The low levels of HeH₁₂¹³⁺ as a centred truncated tetrahedron

Nucleus 1 (charge 2) is at the origin; nuclei 2–13 (charge 1) are 2.5 from the origin along the permutations of (3,1,1) with an even number of signs changed. They are held fixed. An electron in ℝ³, at distances r₁, …, r₁₃ from them, has H = −½Δ − 2/r₁ − 1/r₂ − … − 1/r₁₃ in atomic units. Which levels lie below −4.205, and in what order?

Bounds are rounded outwards (lower ones down, upper ones up). Gaps come from the printed bounds.

The point group Td makes the sites within {2–13} equivalent. Its 5 symmetry sectors are named here by a function that belongs to each, about the centroid, (s) being the invariant one; (x²−y²) is 2-fold, and (x,y,z) and (z(x²−y²)) are 3-fold. The second level of (s) is called 2(s). One s orbital on each of the 13 sites spans 2×(s), 2×(x,y,z), (x²−y²) and (z(x²−y²)).

The table gives the distances Rᵢⱼ and, from their unrounded values, the potential of the other charges Zⱼ and ⟨H⟩ (rounded up) in each nucleus's own 1s orbital.
site | to 1 | to 2–13 | Σ Zⱼ/Rᵢⱼ | 1s energy
1 | – | 2.5 (×12) | 4.80 | −6.79
2 | 2.5 | 2.13 (×3), 3.69 (×4), 4.26 (×2), 4.77 (×2) | 4.18 | −4.59

By Birman–Schwinger, the levels below −(2.9)²/2 are as many as the eigenvalues above 2.9 of Σ ZᵢPᵢₙ/n, where Zᵢ is site i's charge and Pᵢₙ projects on its shell n of Sturmians (hydrogen orbitals with exponent 2.9) in the inner product of −½Δ + 4.205. Past shell N, replacing 1/n by 0 can only lower that count, and by 1/(N+1) only raise it. The larger count is finite once 14/(N+1) < 2.9, from N = 4 on. Interval arithmetic gives these numbers of levels in each sector, and of states in all:
N | (s) | (x,y,z) | (x²−y²) | others | states | time
2 | ≥0 | ≥0 | ≥0 | ≥0 | ≥0 | 4 ms
3 | ≥0 | ≥0 | ≥0 | ≥0 | ≥0 | 4 ms
4 | 1–14 | 0–25 | 0–14 | 0–16 | 1–161 | 20 ms
6 | 1–3 | 1–3 | 0–1 | 0–1 | 4–17 | 50 ms
8 | 2 | 2 | 1 | 0 | 10 | 0.2 s
So exactly 10 states, not counting spin, lie below −4.205.

Moving the exponent from 2.9 until a count changes encloses each level E.
level | N=4 (0.1 s) | N=8 (0.4 s) | N=11 (2.1 s) | functions | last gap/(−E)
1(s) | [−9.69, −4.36] | [−6.98, −6.61] | [−6.86, −6.72] | 327 | 2%
2(s) | [−6.71, −2.73] | [−5.21, −4.90] | [−5.140, −5.063] | 327 | 2%
1(x,y,z) | [−6.65, −3.21] | [−5.24, −5.15] | [−5.226, −5.208] | 871 | 0.3%
2(x,y,z) | [−6.54, −2.39] | [−4.55, −4.30] | [−4.511, −4.479] | 871 | 0.7%
1(x²−y²) | [−6.56, −2.49] | [−4.66, −4.39] | [−4.618, −4.580] | 547 | 0.8%
Of 8 pairs of levels in different sectors, these columns order 0, 6 and 8. N = 11 proves 1(s) < 1(x,y,z) < 2(s) < 1(x²−y²) < 2(x,y,z). For the ground level, the first table's −6.79 is a better ceiling.

The first excitation, to 1(x,y,z), costs between 1.56 and 1.66.

With all lengths times 0.5, N = 11 gives 1(s) in [−11.524, −11.496], 1(x,y,z) in [−8.983, −8.971], 2(s) in [−7.952, −7.908], 1(x²−y²) in [−7.243, −7.224] and 2(x,y,z) in [−6.987, −6.973]. So these levels have the same order at both sizes.